A particle in a floor plan of nine rectangles

A B C · D
E F G H I

The columns are 1, 1, 2, 1 and 2 wide, and the rows, from the top, 2 and 4 high. Bound the lowest eigenvalue λ of the continuum −∇² in the lettered region, with ψ = 0 on its walls. Is the five-point finite-difference eigenvalue a bound here?

Bounds are rounded outwards (lower ones down, upper ones up). Gaps and percentages come from the printed bounds.

Enlarging the region lowers λ, so the enclosing 7×6 box gives λ ≥ π²(1/49 + 1/36) ≥ 0.4755. Rounding it into a disc of the same area 40 also lowers it (Faber–Krahn), so λ ≥ 2.4048²π/40 ≥ 0.4542. Along a wall-to-wall chord of length ℓ, the kinetic energy is at least π²/ℓ² per unit probability. Summed over the axis-parallel chords through a point, 1/ℓ² is 1/49 + 1/36 = 85/1764 in E, F, G and I; 1/49 + 1/16 = 65/784 in H; 1/36 + 1/16 = 13/144 in A, B and C; 1/36 + 1/4 = 5/18 in D. So λ ≥ 85π²/1764 ≥ 0.4755.

The inscribed 7×4 rectangle EFGHI gives λ ≤ 65π²/784 ≤ 0.8183. A better trial state mixes the normalized ground states of two rectangles, each extended by zero: u₁ on EFGHI (7×4, level 0.8183) and u₂ on ABCEFG (4×6, level 0.8911). Where they overlap, (∫uᵢuⱼ, ∫∇uᵢ·∇uⱼ) is (0.564, 0.269) for u₁u₂. These are rounded to the safe side, and ψ = 5u₁ + 4u₂ has ∫ψ² ≥ 63.56 and ∫|∇ψ|² ≤ 45.4751, so λ ≤ 0.7155.

Hersch's method gives each shared edge its own number p, and adds p∫ψ² over that edge to the energy on one side and −p∫ψ² on the other, which changes nothing in total. Each rectangle then separates into intervals with these Robin coefficients at their ends (∞ at walls), and λ is at least the lowest rectangle's level. The table gives each interval's two coefficients and its ground state, with rounded constants and coordinates measured within the rectangle, and adds up the exact levels, each rounded down.

rectangle | x ends: ground state | y ends: ground state | level ≥
A | (∞, −0.88): sin(0.593x) | (−0.31, ∞): sin(0.514(2−y)) | 0.351 + 0.264 = 0.615
B | (0.88, −0.23): cos(0.605x − 0.97) | (−0.33, ∞): sin(0.488(2−y)) | 0.366 + 0.238 = 0.604
C | (0.23, ∞): sin(0.909(2−x)) | (−0.64, ∞): sinh(0.471(2−y)) | 0.826 − 0.223 = 0.603
D | (∞, ∞): sin(πx/2) | (−1.37, ∞): sinh(1.36(2−y)) | 2.467 − 1.845 = 0.622
E | (∞, −0.88): sin(0.593x) | (∞, 0.31): sin(0.526y) | 0.351 + 0.276 = 0.627
F | (0.88, −0.26): sin(0.568x + 0.57) | (∞, 0.33): sin(0.532y) | 0.322 + 0.282 = 0.604
G | (0.26, 0.28): cos(0.497x − 0.48) | (∞, 0.64): sin(0.598y) | 0.247 + 0.357 = 0.604
H | (−0.28, 0.39): sin(0.0278(1−x) + 0.071) | (∞, ∞): sin(πy/4) | 0.0007 + 0.616 = 0.6167
I | (−0.39, ∞): sin(0.397(2−x)) | (∞, 1.37): sin(0.671y) | 0.157 + 0.450 = 0.607

Hence λ ≥ 0.603, set by C. Subdividing tightens this. Each row below uses the optimal p on its grid for the lower bound, and Rayleigh–Ritz with piecewise biquadratic functions for the upper one. Graded parts grow as 1:3:5:… from both ends.

parts per side | numbers p | functions | lower | upper | gap/upper | time
1 | 10 | 21 | 0.607 | 0.660 | 8.0% | 9 ms
2 equal | 56 | 113 | 0.621 | 0.652 | 4.8% | 20 ms
4 equal | 256 | 513 | 0.633 | 0.648 | 2.3% | 40 ms
8 equal | 1088 | 2177 | 0.6401 | 0.6465 | 0.99% | 0.1 s
8 graded | 1088 | 2177 | 0.6429 | 0.6459 | 0.46% | 0.1 s
16 graded | 4480 | 8961 | 0.64490 | 0.64577 | 0.13% | 0.5 s

The certificate's 0.603 closes 75% of the gap between the chords' 0.4755 and the upper bound 0.64577.

On a box, the five-point Laplacian always underestimates λ. On this region it gives, in floating point:

spacing | inner points | eigenvalue | verdict
1/2 | 131 | 0.65135 | too high
1/3 | 316 | 0.64981 | too high
1/4 | 581 | 0.64882 | too high
1/6 | 1351 | 0.64772 | too high
1/8 | 2441 | 0.64717 | too high
1/12 | 5581 | 0.64662 | too high
1/16 | 10001 | 0.64636 | too high

So it is not a lower bound here.